Certified bond orders and charges of a seven-site cluster with seven bonds in the Hubbard model

The seven sites have one orbital each, and the seven bonds are 1–2–3, 4–5, 6–7, 1–3, 1–4 and 1–6. The Hamiltonian is H = −t Σ hᵢⱼ + U Σ nᵢ↑nᵢ↓, where hᵢⱼ = Σσ (c†ᵢσ cⱼσ + h.c.) hops along a bond. Here t = 1 and U = 3, so energies are in units of t.

Consider the lowest state of this finite lattice model with six electrons and total spin S = Sᶻ = 0, or the equal mixture if there are several. We bound its expectation values of 11 local operators X, such as h₄₅, n₄, n₂↑n₂↓ and S₄·S₅. A bond's order is ⟨hᵢⱼ⟩/2.

Bounds are rounded outwards (lower ones down, upper ones up). Ratios and percentages come from the printed numbers.

The one-electron levels are −2.414, −1 (twice), 0.414, 1 (twice) and 2, so six free electrons close a shell below a gap of 1.414. A Lanczos vector of spin 0 over 1225 determinants shows that the lowest singlet has ⟨H⟩ ≤ −6.0347, against −5.1150 for the best determinant found, a correlation energy of 0.9197. So that singlet's ⟨X⟩ lies between the least and greatest values over all moments that obey its ceiling on ⟨H⟩, make ⟨A†B⟩ a positive semidefinite matrix, and have ⟨A†Z⟩ = 0 for Z = Σnᵢ − 6 and the total Sᶻ and S⁺. They are also invariant under spin rotations and the four permutations of the sites that preserve H. A and B run over 1, cᵢσ, nᵢ, nᵢ↑nᵢ↓, cᵢ↑cᵢ↓ and the spins Sᵢ and the families below, together with adjoints, spin-rotated images and i ↔ j.

level | added | moments | ⟨H⟩ ≥ | room under the ceiling | room/correlation energy | seconds for all X
1 | nᵢ↓cᵢ↑ on the 7 sites | 102 | −6.2971 | 0.2624 | 29% | 1.1
2 | Sᶻᵢcⱼ↑ + S⁻ᵢcⱼ↓ on the 7 bonds; Sᶻᵢcₖ↑ + S⁻ᵢcₖ↓ on the 7 pairs i, k two bonds apart | 280 | −6.0689 | 0.0342 | 3.7% | 2.9
3 | c†ⱼ↓cᵢ↑cᵢ↓ on the 7 bonds; nᵢcⱼ↑ on the 7 bonds; c†c and cc on all 21 pairs (the D, Q and G conditions); the spin-½ parts of c†cc, one factor per site, on the 8 connected triples | 1049 | −6.0356 | 0.0009 | 0.098% | 55
4 | stationarity conditions, ⟨[H, A†B]⟩ = 0, true of any eigenstate, for A and B of the form cᵢ↑ or nᵢ↓cᵢ↑ | 1049 | −6.0356 | 0.0009 | 0.098% | 48

Each end of each interval on ⟨X⟩ has its own verified certificate.

X | free electrons | level 1 | level 2 | level 3 | level 4 | symmetry-averaged trial state
h₁₂ | 1.094 | [0.53, 1.25] | [0.88, 1.13] | [1.0139, 1.0522] | [1.0302, 1.0364] | 1.0338
h₁₄ | 0.773 | [0.41, 1.12] | [0.59, 0.88] | [0.6901, 0.7339] | [0.7076, 0.7161] | 0.7110
h₂₃ | 1.440 | [0.75, 1.74] | [1.20, 1.49] | [1.3310, 1.3753] | [1.3502, 1.3563] | 1.3533
h₄₅ | 1.827 | [1.01, 1.77] | [1.35, 1.63] | [1.4947, 1.5376] | [1.5136, 1.5192] | 1.5175
h₄₅ − h₁₄ | 1.054 | [0.03, 1.25] | [0.53, 0.99] | [0.7697, 0.8388] | [0.7978, 0.8114] | 0.8065
n₁ | 0.773 | [0.50, 1.11] | [0.64, 0.86] | [0.7237, 0.7584] | [0.7393, 0.7425] | 0.7407
n₄ | 1.027 | [0.70, 1.10] | [0.882, 1.020] | [0.9456, 0.9673] | [0.9550, 0.9579] | 0.9566
n₂↑n₂↓ | 0.130 | [0.009, 0.149] | [0.042, 0.095] | [0.0639, 0.0723] | [0.0675, 0.0686] | 0.0681
n₄↑n₄↓ | 0.264 | [0.01, 0.22] | [0.075, 0.151] | [0.1072, 0.1194] | [0.1129, 0.1137] | 0.1134
S₁·S₄ | −0.056 | [−0.61, 0.61] | [−0.126, −0.028] | [−0.0758, −0.0614] | [−0.0720, −0.0652] | −0.0681
S₄·S₅ | −0.313 | [−0.66, 0.66] | [−0.546, −0.430] | [−0.5113, −0.4947] | [−0.5050, −0.5012] | −0.5035

Level 1 proves that ⟨h₄₅⟩ > ⟨h₁₄⟩. Level 2 proves that the interaction lowers ⟨n₂↑n₂↓⟩ and that the interaction lowers ⟨S₄·S₅⟩. Subtracting level 4's intervals of h₄₅ and h₁₄ would give [0.7975, 0.8116], 1.04 times as wide as bounding the difference itself.

A worse trial state raises the ceiling. At level 3 the interval for h₁₄ then grows like this:

ceiling raised by | room | interval | width/√room
0 | 0.0009 | [0.6901, 0.7339] | 1.5
0.0009 | 0.0018 | [0.6807, 0.7431] | 1.5
0.003 | 0.0039 | [0.6656, 0.7577] | 1.5
0.01 | 0.0109 | [0.6337, 0.7881] | 1.5

From the first row to the third, the width goes as the room to the power 0.51, near the ½ expected if the least energy at fixed ⟨X⟩ is quadratic in ⟨X⟩.